Three strictly correlated electrons in an exponential cloud

In continuous three-dimensional space, three electrons have a density ρ ∝ exp(−2r). Pairs at distance d repel with w = exp(−d/5)/d. V is the least mean repulsion of any plan, a joint distribution of the 3 positions with density ρ.

Bounds on V are rounded outwards (lower ones down, upper ones up), and percentages come from the printed numbers unless stated otherwise.

A first bound uses only ∫r²ρ = 3·3 = 9. As Σ_{i<j} d² = 3Σ|r_i|² − |Σr_i|², the mean d² of the 3 pairs is at most 1·9 = 9, and since w is falling and convex in d², V is at least 3 times w at that d²: V ≥ 0.548.

Upper bounds. The mean number N(r) within r is 1, 2 at r = 1.02, 1.72. Cut ρ into 1200 thin shells of equal weight, deal them into 400 equally likely configurations, optimize each one's angles and rotate it at random. Placing electrons at N(r) = t, 1 + t, 2 + t for 0 < t < 1 gives V ≤ 0.78855, the zigzag t, 2 − t, 2 + t gives 0.75063, and annealing the deal gives 0.74425 (4 s).

Lower bounds. Suppose w ≥ g = u(r) + u(r′) + Σ_{l≤L} K_l(r, r′) P_l(cos θ) at all radii and mutual angles θ, where each kernel K_l is positive semidefinite. Summed over all pairs and self-pairs, its term is a sum of squared multipole moments, which average at least those of ρ (zero for l > 0). So V ≥ 2∫ρu + ½∬ρρK₀ − ½Σ∫ρK_l(r, r). A semidefinite program finds g in 18 radial splines, and interval arithmetic checks it everywhere, lowering it slightly where needed. Gaps to the best plan are relative to its repulsion:
L | unknowns | V ≥ | gap | time | g at r = r′ = 1.3
0 | 171 | 0.63619 | 15% | 6 s | 0.229
1 | 342 | 0.74358 | 0.090% | 7 s | 0.351 + 0.135 cos θ
2 | 513 | no gain | 0.090% | 8 s | 0.351 + 0.135 cos θ
3 | 684 | no gain | 0.090% | 8 s | 0.351 + 0.136 cos θ
Terms of g under 0.0005 in size are left out.

So 0.74358 ≤ V ≤ 0.74425. What follows is uncertified. In the best plan, multipole fluctuations account for 23% of the unrounded gap (l = 0) and 18% (l = 1). The rest is any other l, w − g on the plan's pairs, and discretization.

The bound's derivative approximates the Kantorovich potential v = δV/δρ; a trap −v would balance the repulsion. The last three columns are averages over the best plan, for an electron at r and for the count within r:
r | N(r) | ρ | v − v(2.9) | outward force | distance to nearest neighbour | count's variance
0.46 | 0.20 | 0.38 | 0.648 | 0.26 | 2.0 | 0.16
0.77 | 0.60 | 0.20 | 0.558 | 0.32 | 1.8 | 0.24
0.96 | 0.91 | 0.14 | 0.497 | 0.33 | 1.8 | 0.30
1.1 | 1.13 | 0.11 | 0.450 | 0.33 | 2.0 | 0.28
1.3 | 1.44 | 0.071 | 0.385 | 0.32 | 2.1 | 0.25
1.6 | 1.86 | 0.039 | 0.291 | 0.30 | 2.0 | 0.53
1.8 | 2.09 | 0.026 | 0.234 | 0.28 | 2.1 | 0.39
2.1 | 2.37 | 0.014 | 0.157 | 0.24 | 2.2 | 0.29
2.9 | 2.79 | 0.0029 | 0 | 0.16 | 3.1 | 0.17

How closely the rounded series for g follow w at r = r′ = 1.3 (rounded and not yet lowered, they can slightly exceed it):
θ | w | L = 1 | L = 2 | L = 3
15° | 2.753 | 0.481 | 0.481 | 0.482
30° | 1.299 | 0.468 | 0.468 | 0.469
45° | 0.824 | 0.446 | 0.446 | 0.447
60° | 0.593 | 0.419 | 0.419 | 0.419
75° | 0.460 | 0.386 | 0.386 | 0.386
90° | 0.377 | 0.351 | 0.351 | 0.351
105° | 0.321 | 0.316 | 0.316 | 0.316
120° | 0.283 | 0.284 | 0.284 | 0.283
150° | 0.241 | 0.234 | 0.234 | 0.233
180° | 0.229 | 0.216 | 0.216 | 0.215

Each program's dual is a relaxed pair distribution. In any plan 3 + 2⟨Σ_{i<j} P_l(cos θ)⟩ is a mean square, but these distributions need to keep it nonnegative only for l ≤ L:
l | L = 1 | L = 2 | L = 3 | plan
1 | 0.2 | 0.2 | 0.2 | 0.2
2 | 2.5 | 2.5 | 2.5 | 2.5
3 | 5 | 5 | 5 | 4
4 | 1.9 | 1.9 | 1.9 | 2.6
5 | 3 | 3 | 3 | 2.4
6 | 4 | 4 | 4 | 4

Some of the plan's configurations, as radii and angles from the outermost, with their repulsion before rounding:
2.1 at 0°, 1.9 at 128°, 0.35 at 112°: repulsion 0.726
1.8 at 0°, 1.8 at 119°, 0.55 at 119°: repulsion 0.783
2.6 at 0°, 1.2 at 113°, 0.70 at 100°: repulsion 0.732
3.3 at 0°, 0.97 at 104°, 0.83 at 98°: repulsion 0.674
3.7 at 0°, 0.96 at 103°, 0.82 at 95°: repulsion 0.633